Weighted cluster bounds for the t–J model on a chain with triangles, four-rings and five sites per cell at n = 3/5

Spin-½ electrons move on an infinite one-dimensional lattice with sites A, B, C, D and E in each cell, and the operators c are projected so that no site is doubly occupied. Each cell's bonds, with the far end's cell offset in brackets, are of four types:
  α: A–C, B–D
  β: C–D
  γ: C–E, D–E
  δ: C–D(1), D–C(1)
Coordination numbers are 1 for A and B, 5 for C and D, and 2 for E.

  H = Σ_bonds [−t T_ij + J(S_i·S_j − (1/4) n_i n_j)],

with T_ij = Σ_σ (c†_iσ c_jσ + h.c.), n_i = n_i↑ + n_i↓ and S_i the spin at i. Here t = 1 and J = 0.4. There are n = 3/5 electrons per site, or 3 per cell, and e is the ground-state energy per site. How well do clusters of 2 to 10 sites bound e from below?

Bounds are rounded outwards (lower ones down, upper ones up), and levels are rounded down unless marked “about”. Unless stated otherwise, gaps and percentages come from the printed numbers.

Single bonds. Sharing each site's terms equally among its bonds writes H − μ Σ n_i, with μ = 1, as a sum of two-site operators h.
  α, 2 per cell (1 = A, 2 = C): h = −T_12 + 0.4 S_1·S_2 − 0.1 n_1 n_2 − n_1 − 0.2 n_2. With N = 0 to 2 electrons the lowest levels are 0, −0.6 − 0.2√29 ≥ −1.6771 and −1.6.
  β, 1 per cell (1 = C, 2 = D): h = −T_12 + 0.4 S_1·S_2 − 0.1 n_1 n_2 − 0.2(n_1 + n_2). The levels are 0, −1.2 and −0.8.
  γ, 2 per cell (1 = C, 2 = E): h = −T_12 + 0.4 S_1·S_2 − 0.1 n_1 n_2 − 0.2 n_1 − 0.5 n_2. The levels are 0, −0.35 − 0.05√409 ≥ −1.3612 and −1.1.
  δ, 2 per cell (1 = C, 2 = D): the same h as β.
A cell has ⟨Σ n_i⟩ = 3, so e ≥ [2 × (−1.6771) − 1.2 + 2 × (−1.3612) + 2 × (−1.2) + 1 × 3]/5 ≥ −1.3354.

Upper bounds come from trial states. Uncorrelated sites, filled at random, have energy −0.0504. A Fermi sea with one fixed spin direction on each site (a net spin of 0.30 per site) gives e ≤ −0.6436. Matrix-product states of bond dimension 16, 40 and 100 give e ≤ −0.7493, −0.7615 and −0.7636. A gap is the distance from a lower bound to −0.7636, relative to the energy −0.0504 + 0.7636 = 0.7132 gained over the uncorrelated sites.

Anderson's clusters. Averaging a ground state over the lattice's symmetries keeps its energy and gives equivalent terms equal means. The equivalent sites are A ~ B and C ~ D. So if a cluster operator h has the same total coefficient, for each type of term, as one cell of H − μ Σ n_i, then 5e − 3μ = ⟨h⟩, which is at least the lowest level λ of h over all sectors of particle number and Sᶻ. Each bound has its own best μ, and a cluster's means refer to a mixture of the lowest states of h with the right density. Several clusters (I, II, …) may share h, and then their λ add. In equal sharing, each of them counts once for every symmetric copy that it has per cell. The table gives the lower bound on e when each total is shared equally, and when the shares are optimized. Sites are named by position, so B1 is site B of cell 1.
row | sites | shape | bonds | largest sector | equal weights | optimized | gap | seconds
(a) | C0 D0 E0; A0 C0 D1 | triangle; path | 1β 2γ; 1α 1δ | 6 | −1.1096 | −1.0997 | 47% | <0.1
(b) | A0 C0 D0 E0; C0 D0 E0 C1 | triangle, one dangling site; triangle, one dangling site | 1α 1β 2γ; 1β 2γ 1δ | 12 | −1.0806 | −1.0403 | 39% | 0.2
(c) | A0 C0 D0 E0 C1 | triangle, two dangling sites | 1α 1β 2γ 1δ | 30 | −1.0166 | −1.0153 | 35% | <0.1
(d) | A0 C0 D0 E0 D1 | triangle, two dangling sites | 1α 1β 2γ 1δ | 30 | −0.9396 | −0.8957 | 19% | 0.1
(e) | A0 C0 D0 E0 C1 D1 | triangle, 4-ring, one dangling site | 1α 2β 2γ 2δ | 90 | −0.9089 | −0.8720 | 15% | 0.2
(f) | C0 B1 C1 D1 E1 C2 | triangle, three dangling sites | 1α 1β 2γ 2δ | 90 | −0.8678 | −0.8225 | 8.3% | 0.2
(g) | A0 C0 D0 E0 C1 D1 E1 | two triangles, 4-ring, one dangling site | 1α 2β 4γ 2δ | 210 | −0.9123 | −0.8581 | 13% | 0.5
(h) | C0 A1 B1 C1 D1 E1 C2 | triangle, four dangling sites | 2α 1β 2γ 2δ | 210 | −0.8660 | −0.8179 | 7.6% | 0.3
(i) | A0 B0 C0 D0 E0 C1 D1 E1 | two triangles, 4-ring, two dangling sites | 2α 2β 4γ 2δ | 560 | −0.8611 | −0.8363 | 10% | 0.5
(j) | C0 D0 E0 A1 C1 D1 E1 D2 | two triangles, 4-ring, two dangling sites | 1α 2β 4γ 3δ | 560 | −0.8990 | −0.8171 | 7.5% | 1
(k) | C0 D0 E0 A1 C1 D1 E1 C2 D2 | two triangles, two 4-rings, one dangling site | 1α 3β 4γ 4δ | 1680 | −0.8989 | −0.8124 | 6.8% | 5
(l) | C0 D0 A1 B1 C1 D1 E1 C2 D2 | triangle, two 4-rings, two dangling sites | 2α 3β 2γ 4δ | 1680 | −0.8287 | −0.8040 | 5.7% | 1
(m) | C0 D0 E0 A1 C1 D1 E1 C2 D2 E2 | three triangles, two 4-rings, one dangling site | 1α 3β 6γ 4δ | 4200 | −0.9066 | −0.8099 | 6.5% | 8
(n) | C0 D0 E0 A1 B1 C1 D1 E1 C2 D2 | two triangles, two 4-rings, two dangling sites | 2α 3β 4γ 4δ | 4200 | −0.8532 | −0.8004 | 5.2% | 8
With equal weights (g), (j), (k), (m) and (n) each lose to some smaller cluster. Optimized, (f) with 6 sites beats every equal-weight row. At equal size, optimized (f) beats (e), (h) beats (g), (l) beats (k) and (n) beats (m) despite having fewer bonds.

Number the sites as listed, from 1. Row (a) has bonds β 12, γ 13 23 in I and α 12, δ 23 in II. Its optimized weights, at μ = −0.35, round to
  h on I = −T_12 − 2(T_13 + T_23)/2 + 0.4 S_1·S_2 + 0.8(S_1·S_3 + S_2·S_3)/2 − 0.1 n_1 n_2 − 0.2(n_1 n_3 + n_2 n_3)/2 + 0.85(n_1 + n_2)/2 + 0.35 n_3.
  h on II = −2 T_12 − 2 T_23 + 0.8 S_1·S_2 + 0.8 S_2·S_3 − 0.2 n_1 n_2 − 0.2 n_2 n_3 + 0.7 n_1 − 0.46 n_2 + 0.31 n_3.
With 0, 1, 2, … electrons the lowest levels are about 0.00, −1.600, −1.600, 0.60 on I; 0.00, −2.852, −2.847, −0.65 on II. The proved minima give e ≥ [−1.6005 − 2.8516 − 0.35 × 3]/5 ≥ −1.1005. A separate certificate, not shown, has less rounded coefficients, and its own minima over all particle numbers give −1.0997.

Row (d) has bonds α 12, β 23, γ 24 34, δ 25. Its optimized weights, at μ = 0.25, round to
  h = −2 T_12 − T_23 − 1.79 T_24 − 0.21 T_34 − 2 T_25 + 0.8 S_1·S_2 + 0.4 S_2·S_3 + 0.79 S_2·S_4 + 0.01 S_3·S_4 + 0.8 S_2·S_5 − 0.2 n_1 n_2 − 0.1 n_2 n_3 + 0.14 n_2 n_4 − 0.34 n_3 n_4 − 0.2 n_2 n_5 − 0.5 n_1 − 0.26 n_2 + 0.1 n_3 − 0.34 n_5 − 0.25 n_4.
The levels are about 0.00, −3.82, −5.231, −5.228, −5.18, −3.02. The proved minimum gives e ≥ [−5.2313 + 0.25 × 3]/5 ≥ −0.8963. A separate certificate with less rounded coefficients gives −0.8957.

Row (f) has bonds α 24, β 34, γ 35 45, δ 14 46. Its optimized weights, at μ = 0.28, round to
  h = −2 T_24 − T_34 − 0.23 T_35 − 1.77 T_45 − 2(T_14 + T_46)/2 + 0.8 S_2·S_4 + 0.4 S_3·S_4 + 0.03 S_3·S_5 + 0.77 S_4·S_5 + 0.8(S_1·S_4 + S_4·S_6)/2 − 0.2 n_2 n_4 − 0.1 n_3 n_4 − 0.32 n_3 n_5 + 0.12 n_4 n_5 − 0.2(n_1 n_4 + n_4 n_6)/2 − 0.56 n_2 − 0.1(n_1 + n_6)/2 + 0.05 n_3 − 0.51 n_4 − 0.28 n_5.
The levels are about 0.00, −3.64, −4.951, −4.952, −4.953, −4.89, −3.10. The proved minimum gives e ≥ [−4.9529 + 0.28 × 3]/5 ≥ −0.8226. A separate certificate with less rounded coefficients gives −0.8225.

Row (l) has bonds α 35 46, β 12 56 89, γ 57 67, δ 16 25 59 68. In its certificate, at μ = 0.24, h is the sum over rows of the coefficient times the average of the operators.
operators | equal share | mean at equal shares (uncertified) | optimized coefficient, rounded
T_ij on β bonds, total −1:
  T_12, T_89 | 2/3 | 0.79 | −0.25
  T_56 | 1/3 | 0.28 | −0.75
S_i·S_j on β bonds, total 0.4:
  S_1·S_2, S_8·S_9 | 2/3 | −0.01 | 0.27
  S_5·S_6 | 1/3 | −0.04 | 0.13
n_i n_j on β bonds, total −0.1:
  n_1 n_2, n_8 n_9 | 2/3 | 0.16 | −0.2
  n_5 n_6 | 1/3 | 0.27 | 0.1
n_i on C and D, total −0.48:
  n_1, n_2, n_8, n_9 | 2/3 | 0.56 | 0.19
  n_5, n_6 | 1/3 | 0.53 | −0.67
The terms that leave no choice add −2(T_35 + T_46)/2 − 2(T_57 + T_67)/2 − 2(T_16 + T_25 + T_59 + T_68)/4 + 0.8(S_3·S_5 + S_4·S_6)/2 − 0.2(n_3 n_5 + n_4 n_6)/2 + 0.8(S_5·S_7 + S_6·S_7)/2 − 0.2(n_5 n_7 + n_6 n_7)/2 + 0.8(S_1·S_6 + S_2·S_5 + S_5·S_9 + S_6·S_8)/4 − 0.2(n_1 n_6 + n_2 n_5 + n_5 n_9 + n_6 n_8)/4 − 0.48(n_3 + n_4)/2 − 0.24 n_7.
The levels are about 0.00, −2.57, −4.05, −4.52, −4.699, −4.740, −4.740, −4.739, −4.26, −2.91. The proved minimum gives e ≥ [−4.7402 + 0.24 × 3]/5 ≥ −0.8041. A separate certificate with less rounded coefficients gives −0.8040. Equal weights let ⟨T_12⟩ exceed ⟨T_56⟩ by 0.51, and the optimum brings both to about 0.33.

Reweighting (l) gains 0.0247, or 38% of its gap at equal weights. By the unrounded bounds of separate runs, reweighting only T_ij gives 79% of that gain, only n_i n_j gives 9%, only n_i gives 3% and only S_i·S_j gives 2%. Reweighting all but T_ij gives 54%, all but n_i n_j gives 99%, all but n_i gives 93% and all but S_i·S_j gives over 99%.

The gap 0.0404 of (l) splits among the terms of H by the difference of their uncertified means:
term | coefficient per site | mean in the bound | in the best trial state | part of the gap
T_ij on α bonds | −0.4 | 0.612 | 0.646 | −0.014
T_ij on β bonds | −0.2 | 0.328 | 0.428 | −0.020
T_ij on γ bonds | −0.4 | 0.570 | 0.568 | 0.001
T_ij on δ bonds | −0.4 | 0.431 | 0.269 | 0.065
S_i·S_j on α bonds | 0.16 | −0.136 | −0.093 | 0.007
n_i n_j on α bonds | −0.04 | 0.295 | 0.262 | 0.001
S_i·S_j on β bonds | 0.08 | −0.043 | −0.084 | −0.003
n_i n_j on β bonds | −0.02 | 0.298 | 0.280 | 0.0004
S_i·S_j on γ bonds | 0.16 | −0.116 | −0.136 | −0.003
n_i n_j on γ bonds | −0.04 | 0.247 | 0.269 | −0.001
S_i·S_j on δ bonds | 0.16 | −0.063 | −0.019 | 0.007
n_i n_j on δ bonds | −0.04 | 0.285 | 0.294 | −0.0004

Result: −0.8004 ≤ e ≤ −0.7636, a gap of 5.2%. The lower bound comes from row (n), by a separate certificate that is not shown. The best mean-field energy found, −0.6436, is too high by 0.1200 to 0.1568.